Stability against breakup of an exciton on a neutral double donor with hole mass 1 and electron mass 12 in a plane

Five point charges move in a continuous plane, with H = Σ pᵢ²/2mᵢ + Σᵢ<ⱼ qᵢqⱼ/rᵢⱼ and ħ = 1. Particles 1 to 5 have charges +2, −1, −1, −1, +1 and masses ∞, 12, 12, 12, 1. E is the bottom of the spectrum. No exclusion principle is imposed, as if identical particles were bosons or all had different internal states. Labels such as 12 name groups of particles. Is there a bound state, and by how much?

All bounds are rounded outwards (lower ones down, upper ones up), with T rounded up. Percentages come from the printed numbers and, except the first trial function's, are rounded down.

By the HVZ theorem the continuum starts at the lowest breakup into two fragments. A trial energy proves binding only against lower bounds on those. A fragment with no attraction counts as 0, and a pair with attraction −g/r and ν = 1/mᵢ + 1/mⱼ has −2g²/ν. Triples are bounded below by a verified local energy (Barta) or by their pairs, and quadruples by a splitting into triples. Upper bounds come from Gaussians or from their own breakups. Rounded outwards:
12, 13, 14: g = 2, ν = 1/12, energy −96
25, 35, 45: g = 1, ν = 13/12, energy [−1.847, −1.846]
123, 124, 134: [−143.273, −142.797], at least 48% below its pair 12
125, 135, 145: [−96.180, −96.000], not shown to be below its pair 12
235, 245, 345: [−2.277, −2.263], at least 22% below its pair 25
1234: [−162.214, −155.232]
1235, 1245, 1345: [−144.753, −142.797]
2345: [−3.237, −2.263]

The breakups, up to symmetry, are:
fragments | their charges | energy
1234 + 5 | −1, +1 | [−162.214, −155.232]
123 + 45 | 0, 0 | [−145.120, −144.643]
1235 + 4 | +1, −1 | [−144.753, −142.797]
235 + 14 | −1, +1 | [−98.277, −98.263]
125 + 34 | +2, −2 | [−96.180, −96.000]
2345 + 1 | −2, +2 | [−3.237, −2.263]
234 + 15 | −3, +3 | 0
The lowest is 1234 + 5. If the lowest breakup has oppositely charged fragments, their 1/r tail binds them. So it's enough to get below the breakups whose fragments aren't oppositely charged, which lie at or above −145.120 (123 + 45). The fragments 1234 + 5 already do, so the system is bound whatever a trial function gives.

A first trial function is exp(−Σ aᵢⱼrᵢⱼ²), with a₁₂ = a₁₃ = a₁₄ = 380, a₂₅ = a₃₅ = a₄₅ = 0.47 and the rest zero. Its kinetic energy is Σaν ≈ (3 × 380 × 1/12 + 3 × 0.47 × 13/12) ≈ 96.5. Each ⟨1/r⟩ is √(2π/Ω), where Ω is the pair's resistance in a network of conductances aᵢⱼ: Ω₁₂ = Ω₁₃ = Ω₁₄ = 0.002629, Ω₁₅ = 0.7101, Ω₂₃ = Ω₂₄ = Ω₃₄ = 0.005257, Ω₂₅ = Ω₃₅ = Ω₄₅ = 0.7110. The potential energy is −6 × 48.89 + 2 × 2.975 + 3 × 34.57 − 3 × 2.973 ≈ −192.6. The total, about −96.1, is 41% short of −162.214.

Sums of such Gaussians, symmetrized and with every aᵢⱼ locally optimized as a random search adds terms, under a growing cap on their widths, give in ball arithmetic the upper bounds U. Margins are relative, and rounded down.
Gaussians | U | margin below −162.214 | below −155.232 (no proof) | seconds
1 | −130.6 | −19.5% | −15.9% | 0.05
4 | −153.9 | −5.13% | −0.859% | 0.2
12 | −156.4 | −3.59% | 0.752% | 1.2
35 | −157.037 | −3.20% | 1.16% | 3.8
100 | −157.164 | −3.12% | 1.24% | 12
300 | −157.178 | −3.11% | 1.25% | 66

The system is bound, as argued above. But U doesn't get below −162.214, so no least binding energy is proved. A separate splitting of H into triples gives E ≥ −167.21, so the binding energy is at most 12.0.

In the last trial state (⟨1/r⟩ is rounded so as to raise the energy, and ⟨r⟩ is uncertified):
pairs | qᵢqⱼ | ⟨1/r⟩ | ⟨r⟩ | ⟨r⟩ of the pair alone
12, 13, 14 | −2 | 67.787 | 0.0350 | 0.0208
15 | +2 | 3.7584 | 0.513 | –
23, 24, 34 | +1 | 32.069 | 0.0553 | –
25, 35, 45 | −1 | 3.7845 | 0.515 | 0.542
Its potential energy is thus V ≤ −314.35, and its kinetic energy is found to be T ≤ 621.25/m₂ + 621.25/m₃ + 621.25/m₄ + 1.8677/m₅. For other masses the same state, best dilated, gives E ≤ −V²/(4T). That proves binding if it's below each breakup whose fragments don't have opposite charges, since a 1/r tail binds any that do. For a fragment of three or more, lighter particles keep the lower bound, and ones f times as heavy at worst multiply it by f. For example:
change | T | E ≤ | those breakups ≥ | verdict
m₂ × 0.5 | 208.96 | −118.22 | −145.12 (123 + 45) | undecided
m₂ × 0.9 | 162.94 | −151.61 | −145.12 (123 + 45) | bound
m₂ × 1.1 | 152.48 | −162.01 | −159.45 (123 + 45) | bound
m₂ × 2 | 131.30 | −188.14 | −288.40 (123 + 45) | undecided
m₅ × 0.5 | 159.05 | −155.32 | −144.24 (123 + 45) | bound
m₅ × 0.9 | 157.39 | −156.96 | −144.95 (123 + 45) | bound
m₅ × 1.1 | 157.02 | −157.33 | −145.29 (123 + 45) | bound
m₅ × 2 | 156.25 | −158.10 | −146.71 (123 + 45) | bound